Sums of squares for a spin-½ chain with XIZ, XZX and ZZ terms

Each site n ∈ ℤ has a spin ½, with Pauli matrices Xₙ, Yₙ, Zₙ, and

H = Σₙ [XₙZₙ₊₂ + 2 XₙZₙ₊₁Xₙ₊₂ + ZₙZₙ₊₁].

Bound the ground-state energy per site, e, by writing H as a constant plus squares.

Bounds are rounded outwards (lower ones down, upper ones up). Gaps come from the printed numbers.

Term by term, e ≥ −4. Anticommuting terms do better: (X₁Z₃ + 2X₁Z₂X₃ + Z₁Z₂)² = 6, so e ≥ −√6 ≥ −2.450.

A square A†A has a nonnegative mean, and a Pauli string's lies in [−1, 1]. Write ≃ for equality once summed over translates.
A = 2Z₂Y₃ − iX₁Z₃ + 4iX₁Z₂X₃ − 4iX₂Z₃X₄ has A†A = 37 + 16X₁Z₃ + 4X₁Z₂X₃ + 8X₁X₂X₄ − 32X₁Y₂Y₃X₄.
B = 6 + 2Z₁Z₂ + Z₂Z₃ + 2X₂Z₄ + 3X₁Z₂X₃ + 2X₂Z₃X₄ has B†B = 58 + 24Z₁Z₂ + 12Z₂Z₃ + 4Z₁Z₃ + 24X₂Z₄ + 36X₁Z₂X₃ + 24X₂Z₃X₄ + 12X₁Y₂Y₃X₄ ≃ 58 + 36Z₁Z₂ + 24X₁Z₃ + 4Z₁Z₃ + 60X₁Z₂X₃ + 12X₁Y₂Y₃X₄.
C = 8 + Z₂Z₃ + 2X₁Z₃ − 2Z₁Z₃ + 3X₃Z₅ + 7X₃Z₄X₅ has C†C = 131 + 4X₁Z₂ − 4Z₁Z₂ + 16Z₂Z₃ + 32X₁Z₃ − 32Z₁Z₃ + 48X₃Z₅ + 112X₃Z₄X₅ ≃ 131 + 4X₁Z₂ + 12Z₁Z₂ + 80X₁Z₃ − 32Z₁Z₃ + 112X₁Z₂X₃.
D = 4 + 2Z₂Z₃ − 2X₁Z₃ + 2X₂Z₄ + X₃Z₅ + 7X₂Z₃X₄ − 3X₃Z₄X₅ has D†D = 87 − 8X₁Z₂ + 16Z₂Z₃ − 16X₁Z₃ + 16X₂Z₄ + 8X₃Z₅ + 56X₂Z₃X₄ − 24X₃Z₄X₅ − 28X₁X₂X₄ − 12X₂X₃X₅ − 8X₁X₂Z₃Z₄ + 4X₂X₃Z₄Z₅ − 42X₂Y₃Y₄X₅ ≃ 87 − 8X₁Z₂ + 16Z₁Z₂ + 8X₁Z₃ + 32X₁Z₂X₃ − 40X₁X₂X₄ − 4X₁X₂Z₃Z₄ − 42X₁Y₂Y₃X₄.
The summand of H is then ≃ 0.0063 A†A + 0.0261 B†B + 0.0033 C†C + 0.0013 D†D − 2.2923 − 0.0028 X₁Z₂ − 0.0016 X₁Z₃ + 0.0012 Z₁Z₃ − 0.0024 X₁Z₂X₃ + 0.0016 X₁X₂X₄ + 0.0052 X₁X₂Z₃Z₄ − 0.057 X₁Y₂Y₃X₄, so e ≥ −2.3641, after subtracting the sizes of the leftover strings.

Matrix-product states of bond dimension χ give e ≤ −1.99999 (χ = 2), −2.151 (χ = 4) and −2.153 (χ = 8 to 32). From its unrounded means, the best has ⟨A†A⟩ = 2.6, ⟨B†B⟩ = 4.7, ⟨C†C⟩ = 11.2 and ⟨D†D⟩ = 8.7. With their weights these contribute 0.016 + 0.123 + 0.037 + 0.011 = 0.187 to its excess of about 0.211 over −2.3641, and the leftover strings the rest. The best product state found has −1.530, which puts the correlation energy at about 0.623. Gaps to −2.153 below are fractions of that.

A semidefinite program finds the best squares built from all strings, of limited length, in a window of sites, with leftover terms of H bounded by their size:

most factors | most sites spanned | window | strings | e ≥ | gap | time
1 | 1 | 4 | 13 | −3.761 | 258% | 0.02 s
1 | 1 | 12 | 37 | −3.761 | 258% | 0.04 s
2 | 2 | 4 | 40 | −2.349 | 31% | 0.04 s
2 | 2 | 10 | 112 | −2.274 | 19% | 0.4 s
2 | 3 | 6 | 100 | −2.222 | 11% | 0.3 s
3 | 3 | 4 | 112 | −2.327 | 28% | 0.2 s
3 | 3 | 6 | 208 | −2.171 | 2.9% | 3 s
2 | 3 | 10 | 184 | −2.214 | 9.8% | 3 s

So −2.171 ≤ e ≤ −2.153. The lower bound comes from the row (3, 3, 6), by a separate certificate that is not printed. The row (2, 3, 6) falls from −2.222 to −2.260 when the squares may not use Xₙ anywhere, −2.253 without XₙYₙ₊₂, −2.251 without ZₙXₙ₊₁, −2.236 without XₙYₙ₊₁, −2.236 without XₙXₙ₊₁, −2.234 without Zₙ, −2.232 without XₙZₙ₊₁ and −2.225 without XₙXₙ₊₂. Other strings, which it uses no more than these, were not tested.

uncertified mean | best row's optimum | trial state
XₙZₙ₊₂ | −0.205 | −0.176
XₙZₙ₊₁Xₙ₊₂ | −0.889 | −0.914
ZₙZₙ₊₁ | −0.187 | −0.150
XₙZₙ₊₁ | 0.109 | 0.094
ZₙZₙ₊₂ | 0.133 | 0.060
XₙXₙ₊₁Xₙ₊₃ | 0.175 | 0.153
XₙXₙ₊₁Zₙ₊₂Zₙ₊₃ | 0.057 | 0.037
XₙYₙ₊₁Yₙ₊₂Xₙ₊₃ | 0.881 | 0.911